Stretching zero-point energy of FAuCl⁻

Consider the 2 bonds of FAuCl⁻, leaving out all other motion: 1 is Au–F (2.011 Å, a = 1.85 Å⁻¹); 2 is Au–Cl (2.295 Å, a = 1.63 Å⁻¹). With Δrᵢ a bond's extension and aᵢ its Morse parameter, let xᵢ = aᵢΔrᵢ ∈ ℝ, pᵢ = −i∂/∂xᵢ and yᵢ = 1 − exp(−xᵢ). Wilson's kinetic matrix and B3LYP/def2-TZVPPD force constants, rounded and without couplings under 0.4%, give symmetric matrices g and f. In cm⁻¹, H = p·gp + y·fy, with

p·gp = 3.33p₁² + 1.51p₂² − 0.52p₁p₂,
y·fy = 17700y₁² + 17400y₂² + 1700y₁y₂.

Bound its lowest eigenvalue E. All claims are about this model, not about experiment.

Bounds, including any figure marked "at least" or "at most", are rounded outwards (lower ones down, upper ones up); within lower bounds, ε and d·η/2 are rounded up, and the bonds' energies down. The percentages below come from the printed numbers.

Uncoupled, each bond would be a Morse oscillator with energy √(gᵢᵢfᵢᵢ) − gᵢᵢ/4, in all 241.945 + 161.715 = 403.660. Since |2gᵢⱼpᵢpⱼ| ≤ ε(gᵢᵢpᵢ² + gⱼⱼpⱼ²) for ε = |gᵢⱼ|/√(gᵢᵢgⱼⱼ), and likewise for f, paying for the cross terms leaves the shares (0.884, 0.884) of the gᵢᵢ and (0.951, 0.951) of the fᵢᵢ. So E ≥ 221.86 + 148.28 = 370.14, and with one quantum in bond 2 the next level is at least 664.71.

Completing a square with any vector field F(x) gives p·gp ≥ div F − F·g⁻¹F. Take F = N(y − η) for a matrix N with diagonal d, so that div F = Σdᵢ(1 − yᵢ), and put η = f⁻¹d/2. What remains is a quadratic form, and

E ≥ tr N − d·η/2 whenever f − Nᵀg⁻¹N ⪰ 0.

For N = diag(235.2, 154.8) that matrix has the pivots 861, 13.9, and E ≥ 390 − 1.08. The choice N = √(gf) makes the matrix vanish. Its trace is half the sum of the harmonic frequencies 321.8, 485.3, which before their rounding is at least 403.5533. It has d = (242.25, 161.30) and η = (0.00664, 0.00431), whose unrounded values give d·η/2 ≤ 1.1515. A rounded version that passes the test exactly is N = [242.25, −4.2; −8.22, 161.3], which gives 402.3985.

From above, take the product of exp(−bᵢ(1 − mᵢ)xᵢ + bᵢyᵢ), with b = (72.91, 107.3) and means ⟨y⟩ = m = (0.00665, 0.00433). Its energy is 201.25 (kinetic) + 201.31 (variances) + 1.16 (m·fm). Ritz's method multiplies it by polynomials in y. Each distance below is to the best opposite bound, 402.404442 or 402.404449, relative to the anharmonic correction 1.1515.

method | bound | distance | time
N diagonal | ≥ 388.92 | 1170% | 20 ms
N full (4 entries) | ≥ 402.4018 | 0.23% | 3 ms
degree 0 (1 function) | ≤ 403.8 | 121% | 10 ms
degree 2 (6 functions) | ≤ 402.4143 | 0.86% | 10 ms
degree 4 (15 functions) | ≤ 402.404542 | 0.0087% | 10 ms
degree 6 (28 functions) | ≤ 402.404449 | 0.00061% | 10 ms

Temple's inequality, with the variance 0.001355 at degree 6 and the next level's bound 664.71, gives E ≥ 402.404442. That beats the full N. So 402.404442 ≤ E ≤ 402.404449 for FAuCl⁻, and the uncoupled value is too high by at least 1.2.

Relative to the diagonal, bonds 1 and 2 are coupled by −0.116 in g and 0.048 in f, and their y's have correlation −0.080 in the Ritz state. Ignoring it costs at most 14 from below (N diagonal) and at most 1.4 from above (a product).

Gaps and ratios use the printed bounds unless stated. Intermediate decimals and uncertified values are each rounded from full precision. The final lower bound is from Temple's inequality. The rounded N that is printed proves less.